Certifying the spin gap of a C₁₂H₁₂ hydrocarbon with one square in the Hubbard model

The molecule is C₁₂H₁₂, with the SMILES C=CC=CC(C=C)=CC1=CC=C1. Its 12 carbons, numbered in that order, have one π orbital each, and the 12 bonds are 1–2–…–7, 8–9–10–11–12, 5–8 and 9–12. The Hamiltonian is H = −t Σ hᵢⱼ + U Σ nᵢ↑nᵢ↓, where hᵢⱼ = Σσ (c†ᵢσ cⱼσ + h.c.) hops along a bond. Here t = 1 and U = 3, so energies are in units of t.

For 12 π electrons in this finite lattice model, E(S) is the lowest energy with total spin S. Which spin lies lowest, and by how much?

Bounds are rounded outwards (lower ones down, upper ones up). Gaps and ratios come from the rounded numbers.

The Hückel levels are ±2.242, ±1.905, ±1.484, ±0.857, ±0.637 and 0 (twice), so 12 free electrons leave an open shell, with two in the two orbitals at 0. That level is spanned by |1⟩ − |3⟩ + |5⟩ − |7⟩ − |9⟩ + |11⟩ and |10⟩ − |12⟩, which share no atom. Atoms 1, 3, 5, 7, 9 and 11 form one sublattice, against six in the other, so Lieb's theorem gives S = 0, but not the size of the gap. The table has the first four of the seven possible spins.

S | multiplets | free electrons | E(S) ≤ (Lanczos vector)
0 | 226,512 | −14.25 | −7.925
1 | 382,239 | −14.25 | −7.797
2 | 196,625 | −12.98 | −7.069
3 | 44,044 | −11.26 | −6.189

The trial states suggest Δ = E(1) − E(0) ≈ 0.128, but a positive lower bound on Δ needs a lower bound on E(1) above −7.925. We minimize ⟨H⟩ over moments for which ⟨A†B⟩ is a positive semidefinite matrix, and verify the dual solution in interval arithmetic. The sector enters as ⟨A†Z⟩ = 0 for Z = Σnᵢ − 12 and the total Sᶻ − S and S⁺, which annihilate a multiplet's top state. Moments are averaged over particle–hole conjugation and the symmetry (10↔12). Rung 0 draws A and B from 1, cᵢσ, nᵢ, nᵢ↑nᵢ↓, cᵢ↑cᵢ↓ and the spins Sᵢ, and each later rung adds a family, all together with adjoints, spin-rotated images and i ↔ j.

rung | added | moments | seconds | E(0) ≥ | E(1) ≥ | Δ ≥ | Δ ≤
0 | – | 265 and 469 | 0.4 | −14.252 | −14.252 | −6.327 | 6.455
1 | nᵢ↓cᵢ↑ on the 12 atoms | 346 and 636 | 0.5 | −8.896 | −8.612 | −0.687 | 1.099
2 | Sᶻᵢcⱼ↑ + S⁻ᵢcⱼ↓ on the 12 bonds | 614 and 1206 | 2.2 | −8.322 | −8.148 | −0.223 | 0.525
3 | Sᶻᵢcₖ↑ + S⁻ᵢcₖ↓ on the 12 pairs i, k two bonds apart | 1075 and 2168 | 9.7 | −8.141 | −8.027 | −0.102 | 0.344
4 | c†ⱼ↓cᵢ↑cᵢ↓ on the 12 bonds | 1631 and 3330 | 24 | −8.134 | −8.016 | −0.091 | 0.337
5 | c†ᵢσ cⱼσ′ and cᵢσ cⱼσ′ on the 12 bonds | 1914 and 3993 | 39 | −8.114 | −7.984 | −0.059 | 0.317

No rung proves Δ > 0: the last leaves 0.187 between the bounds on E(1), which is 1.5 times the expected gap. The differences of each rung's two lower bounds, 0.284, 0.174, 0.114, 0.118 and 0.130 from rung 1 on, are only estimates. At rung 3, a rotation-invariant mixture with only ⟨S²⟩ ≥ 2 has 1075 moments and gives E(1) ≥ −8.140, a loss of 0.113. Keeping Sᶻ = 1 but dropping the condition on S⁺ gives −8.028, a loss of 0.001.

Some uncertified moments at rung 5, beside the symmetry-averaged trial states', are:

moment | S = 0, optimum | S = 0, trial | S = 1, optimum | S = 1, trial
⟨Sᶻ₁⟩ | 0.000 | 0.000 | 0.149 | 0.148
⟨Sᶻ₂⟩ | 0.000 | 0.000 | −0.036 | −0.062
⟨Sᶻ₃⟩ | 0.000 | 0.000 | 0.117 | 0.153
⟨Sᶻ₄⟩ | 0.000 | 0.000 | −0.020 | −0.070
⟨Sᶻ₅⟩ | 0.000 | 0.000 | 0.094 | 0.140
⟨Sᶻ₆⟩ | 0.000 | 0.000 | −0.035 | −0.060
⟨Sᶻ₇⟩ | 0.000 | 0.000 | 0.110 | 0.141
⟨Sᶻ₈⟩ | 0.000 | 0.000 | 0.019 | −0.022
⟨h₁₂⟩ | 1.359 | 1.426 | 1.312 | 1.381
⟨h₂₃⟩ | 0.919 | 0.844 | 0.956 | 0.897
⟨h₃₄⟩ | 1.246 | 1.290 | 1.176 | 1.193
⟨h₄₅⟩ | 0.943 | 0.876 | 0.991 | 0.983
⟨h₅₆⟩ | 0.822 | 0.782 | 0.840 | 0.828
⟨h₅₈⟩ | 1.048 | 1.084 | 0.955 | 0.892
⟨h₆₇⟩ | 1.416 | 1.450 | 1.398 | 1.411
⟨h₈₉⟩ | 1.104 | 1.048 | 1.174 | 1.234
electrons per orbital at −0.857 | 1.786 | 1.776 | 1.779 | 1.774
electrons per orbital at −0.637 | 1.724 | 1.705 | 1.695 | 1.725
electrons per orbital at 0.000 | 1.000 | 1.000 | 1.000 | 1.000
electrons per orbital at 0.637 | 0.276 | 0.295 | 0.305 | 0.275

For other values of U the first rungs give these lower bounds on Δ.

U | E(0) ≤ | E(1) ≤ | difference | rung 1 | rung 2 | rung 3
1 | −11.663 | −11.642 | 0.021 | −0.156 | −0.061 | −0.027
2 | −9.564 | −9.492 | 0.072 | −0.451 | −0.152 | −0.073
4 | −6.671 | −6.507 | 0.164 | −0.825 | −0.269 | −0.109
8 | −3.916 | −3.757 | 0.159 | −0.831 | −0.279 | −0.060
16 | −2.071 | −1.978 | 0.093 | −0.538 | −0.184 | −0.012